A two-dimensional donor in a disc with a magnetic field: local-energy bounds

In effective atomic units, H = ½(−i∇ + A)² − 1/r acts in the 2D continuum region r < 6, with ψ = 0 at r = 6. The vector potential A_φ = 0.025r describes a uniform field B = 0.05. States go as e^(imφ). Bound E, the lowest level with m = −1, from both sides. Levels are counted within that sector.

Bounds, including intermediate ones, are rounded outwards (lower ones down, upper ones up). Gaps and shortfalls come from the printed numbers.

Here ½(m/r + A_φ)² = 0.5/r² − 0.025 + 0.0003125r². The terms −0.025 + 0.0003125r² are at least −0.025. Removing the wall at r = 6 lowers every level, to the Coulomb level n = 1 + 1/2 = 3/2, so E ≥ −1²/(2·1.5²) − 0.025 ≥ −0.2473. The tangent 1/r ≤ (1/2)/r² + 1/2 turns the empty cavity's Bessel order 1 into 0. That function's first positive zero exceeds 2.404, so E ≥ 2.404²/72 − 1/2 − 0.025 ≥ −0.4448.

Put r = 6x and write the radial function as r f(x). On 0 < x < 1,
  Hf = [−100x f″ − 300f′ − (1200 + 180x − 81x³)f]/(7200x).
The boundary condition is f(1) = 0. If f > 0 inside, E lies between the extremes of the local energy e = Hf/f (Barta). For e to stay finite, f needs f′(0) = −4f(0) (the cusp) and f″(1) = −3f′(1).

For f = a₀ + a₁x + a₂x² + a₃x³ that means 4a₀ + a₁ = 0, a₀ + a₁ + a₂ + a₃ = 0 and 3a₁ + 8a₂ + 15a₃ = 0, so f = 7 − 28x + 33x² − 12x³ = (1 − x)(7 − 21x + 12x²). It has a zero between 0 and 1/2, since f(1/2) = −1/4, and gives no bound.

Degree 5 allows:
  f = (1 − x)(26 − 78x + 105x² − 69x³ + 18x⁴) = 26 − 104x + 183x² − 174x³ + 87x⁴ − 18x⁵,
  f′ = −104 + 366x − 522x² + 348x³ − 90x⁴,
  f″ = 366 − 1044x + 1044x² − 360x³,
  7200x·Hf = −26280x + 60120x² − 30834x³ − 18504x⁴ + 20763x⁵ − 10854x⁶ + 7047x⁷ − 1458x⁸,
  e = (−2920 + 3760x + 334x² − 1722x³ + 585x⁴ − 621x⁵ + 162x⁶)/(20800 − 62400x + 84000x² − 55200x³ + 14400x⁴).
Expand both polynomials in x^j(1 − x)^(6 − j):
j | numerator | denominator | ratio
0 | −2920 | 20800 | −0.140
1 | −13760 | 62400 | −0.221
2 | −24666 | 84000 | −0.294
3 | −21186 | 72800 | −0.291
4 | −8777 | 40800 | −0.215
5 | −2001 | 12000 | −0.167
6 | −422 | 1600 | −0.264
The denominators are positive, so f has no other zero and e is a weighted mean of the ratios. Rows 2 and 0 prove −0.294 ≤ E ≤ −0.140.

Degree 9 does better:
  f = (1 − x)(413 − 1239x + 1987x² − 2182x³ + 1816x⁴ − 1166x⁵ + 550x⁶ − 167x⁷ + 24x⁸) = 413 − 1652x + 3226x² − 4169x³ + 3998x⁴ − 2982x⁵ + 1716x⁶ − 717x⁷ + 191x⁸ − 24x⁹,
  f′ = −1652 + 6452x − 12507x² + 15992x³ − 14910x⁴ + 10296x⁵ − 5019x⁶ + 1528x⁷ − 216x⁸,
  f″ = 6452 − 25014x + 47976x² − 59640x³ + 51480x⁴ − 30114x⁵ + 10696x⁶ − 1728x⁷,
  7200x·Hf = −672740x + 2679660x² − 5139627x³ + 6256008x⁴ − 5116734x⁵ + 2656971x⁶ − 652642x⁷ − 104082x⁸ + 133416x⁹ − 53757x¹⁰ + 15471x¹¹ − 1944x¹²,
  e = (−672740 + 2006920x − 3132707x² + 3123301x³ − 1993433x⁴ + 663538x⁵ + 10896x⁶ − 93186x⁷ + 40230x⁸ − 13527x⁹ + 1944x¹⁰)/(2973600 − 8920800x + 14306400x² − 15710400x³ + 13075200x⁴ − 8395200x⁵ + 3960000x⁶ − 1202400x⁷ + 172800x⁸).
Expand both polynomials in x^j(1 − x)^(10 − j):
j | numerator | denominator | ratio
0 | −672740 | 2973600 | −0.226238
1 | −4720480 | 20815200 | −0.226780
2 | −15343727 | 67831200 | −0.226205
3 | −30418035 | 134424000 | −0.226284
4 | −40540242 | 178790400 | −0.226747
5 | −37797891 | 166622400 | −0.226848
6 | −24950344 | 110131200 | −0.226551
7 | −11546459 | 50968800 | −0.226540
8 | −3590722 | 15825600 | −0.226893
9 | −675618 | 2980800 | −0.226657
10 | −58764 | 259200 | −0.226713
Rows 8 and 2, rounded outwards, prove −0.226894 ≤ E ≤ −0.226204. Subdivision sharpens that to −0.226716 ≤ E ≤ −0.226237, with e least near x = 0.89.

The next level in the sector is Δ ≈ 0.429 higher. Polynomials fitted to flatten e about a numerical solution's energy, checked exactly, give:
degree | lower | upper | gap/Δ | seconds
5 | −0.266 | −0.166 | 0.23 | 0.006
7 | −0.2280 | −0.2250 | 0.0070 | 0.01
9 | −0.226561 | −0.226513 | 1.1e-4 | 0.02
11 | −0.22653750 | −0.22653695 | 1.3e-6 | 0.02
14 | −0.22653722585 | −0.22653722546 | 9.1e-10 | 0.03

At E ≈ −0.2265 the eigenfunction's series begins 1 − 4x + 7.81x² − 10.1x³ + 9.82x⁴ − 7.65x⁵, and f/413 begins 1 − 4x + 7.81x² − 10.1x³ + 9.68x⁴ − 7.22x⁵. The printed f of degree 9 has ⟨r⟩ ≈ 2.480, against 2.481 for the eigenfunction (both uncertified). Its bounds are 0.0011 Δ apart, while its mean energy is only 3.8e-8 Δ above E (from unrounded values). The comparison bounds fall short of the best upper bound by 0.048 Δ (free atom) and 0.51 Δ (inverse-square tangent).

The sector's lowest level of H + g/r is concave in g, with slope ⟨1/r⟩. Local-energy bounds put it above −0.1771 at g = 0.1, above −0.2788 at g = −0.1 and below −0.2265 at g = 0. The two chords give 0.494 ≤ ⟨1/r⟩ ≤ 0.523.